Stretching zero-point energy of HZnF

Consider the 2 bonds of HZnF, leaving out all other motion: 1 is Zn–F (1.758 Å, a = 1.8 Å⁻¹); 2 is Zn–H (1.500 Å, a = 1.49 Å⁻¹). With Δrᵢ a bond's extension and aᵢ its Morse parameter, let xᵢ = aᵢΔrᵢ ∈ ℝ, pᵢ = −i∂/∂xᵢ and yᵢ = 1 − exp(−xᵢ). Wilson's kinetic matrix and B3LYP/def2-TZVPP force constants, rounded and without couplings under 0.4%, give symmetric matrices g and f. In cm⁻¹, H = p·gp + y·fy, with

p·gp = 3.73p₁² + 37.7p₂² − 1.4p₁p₂,
y·fy = 29200y₁² + 27400y₂² − 860y₁y₂.

Bound its lowest eigenvalue E. All claims are about this model, not about experiment.

Bounds, including any figure marked "at least" or "at most", are rounded outwards (lower ones down, upper ones up); within lower bounds, ε and d·η/2 are rounded up, and the bonds' energies down, while the full N is shrunk slightly. The percentages below come from the printed numbers.

Uncoupled, each bond would be a Morse oscillator with energy √(gᵢᵢfᵢᵢ) − gᵢᵢ/4, in all 329.0917 + 1006.9312 = 1336.0229. Since |2gᵢⱼpᵢpⱼ| ≤ ε(gᵢᵢpᵢ² + gⱼⱼpⱼ²) for ε = |gᵢⱼ|/√(gᵢᵢgⱼⱼ), and likewise for f, paying for the cross terms leaves the shares (0.94, 0.94) of the gᵢᵢ and (0.984, 0.984) of the fᵢᵢ. So E ≥ 316.52 + 968.61 = 1285.13, and with one quantum in bond 1 the next level is at least 1912.92.

Completing a square with any vector field F(x) gives p·gp ≥ div F − F·g⁻¹F. Take F = N(y − η) for a matrix N with diagonal d, so that div F = Σdᵢ(1 − yᵢ), and put η = f⁻¹d/2. What remains is a quadratic form, and

E ≥ tr N − d·η/2 whenever f − Nᵀg⁻¹N ⪰ 0.

For N = diag(308.4, 994.6) that matrix has the pivots 3610, 2.76, and E ≥ 1303 − 9.93. The choice N = √(gf) makes the matrix vanish. Its trace is half the sum of the harmonic frequencies 658.5, 2033.8, which before their rounding is at least 1346.14085. It has d = (329.84, 1016.30) and η = (0.00592, 0.0186), whose unrounded values give d·η/2 ≤ 10.44789. A rounded version that passes the test exactly is N = [329.84, −15.44; −27.23, 1016.29], which gives 1335.682.

From above, take the product of exp(−bᵢ(1 − mᵢ)xᵢ + bᵢyᵢ), with b = (88.48, 26.96) and means ⟨y⟩ = m = (0.00593, 0.0186). Its energy is 662.780 (kinetic) + 662.739 (variances) + 10.411 (m·fm). Ritz's method multiplies it by polynomials in y. Each distance below is to the best opposite bound, 1335.693657 or 1335.693658, relative to the anharmonic correction 10.44789.

method | bound | distance | time
N diagonal | ≥ 1293.07 | 408% | 30 ms
N full (4 entries) | ≥ 1335.69296 | 0.0067% | <1 ms
degree 0 (1 function) | ≤ 1335.94 | 2.4% | 10 ms
degree 2 (6 functions) | ≤ 1335.6967 | 0.029% | 10 ms
degree 4 (15 functions) | ≤ 1335.693663 | 5.7×10⁻⁵% | 10 ms
degree 6 (28 functions) | ≤ 1335.693658 | 9.6×10⁻⁶% | 10 ms

Temple's inequality, with the variance 0.0002673 at degree 6 and the next level's bound 1912.92, gives E ≥ 1335.693657. That beats the full N. So 1335.693657 ≤ E ≤ 1335.693658 for HZnF, and the uncoupled value is too high by at least 0.32.

Relative to the diagonal, bonds 1 and 2 are coupled by −0.059 in g and −0.015 in f, and their y's have correlation −0.019 in the Ritz state. Ignoring it costs at most 43 from below (N diagonal) and at most 0.25 from above (a product).

For other masses, recalculate the full N, and the Ritz value at degree 6 with b and m adapted to the new g. A deuteron on bond 2 makes g₂₂ = 19.15 and 1048.0918 ≤ E ≤ 1048.0933.

Gaps and ratios use the printed bounds unless stated. Intermediate decimals and uncertified values are each rounded from full precision. The final lower bound is from Temple's inequality. The rounded N that is printed proves less.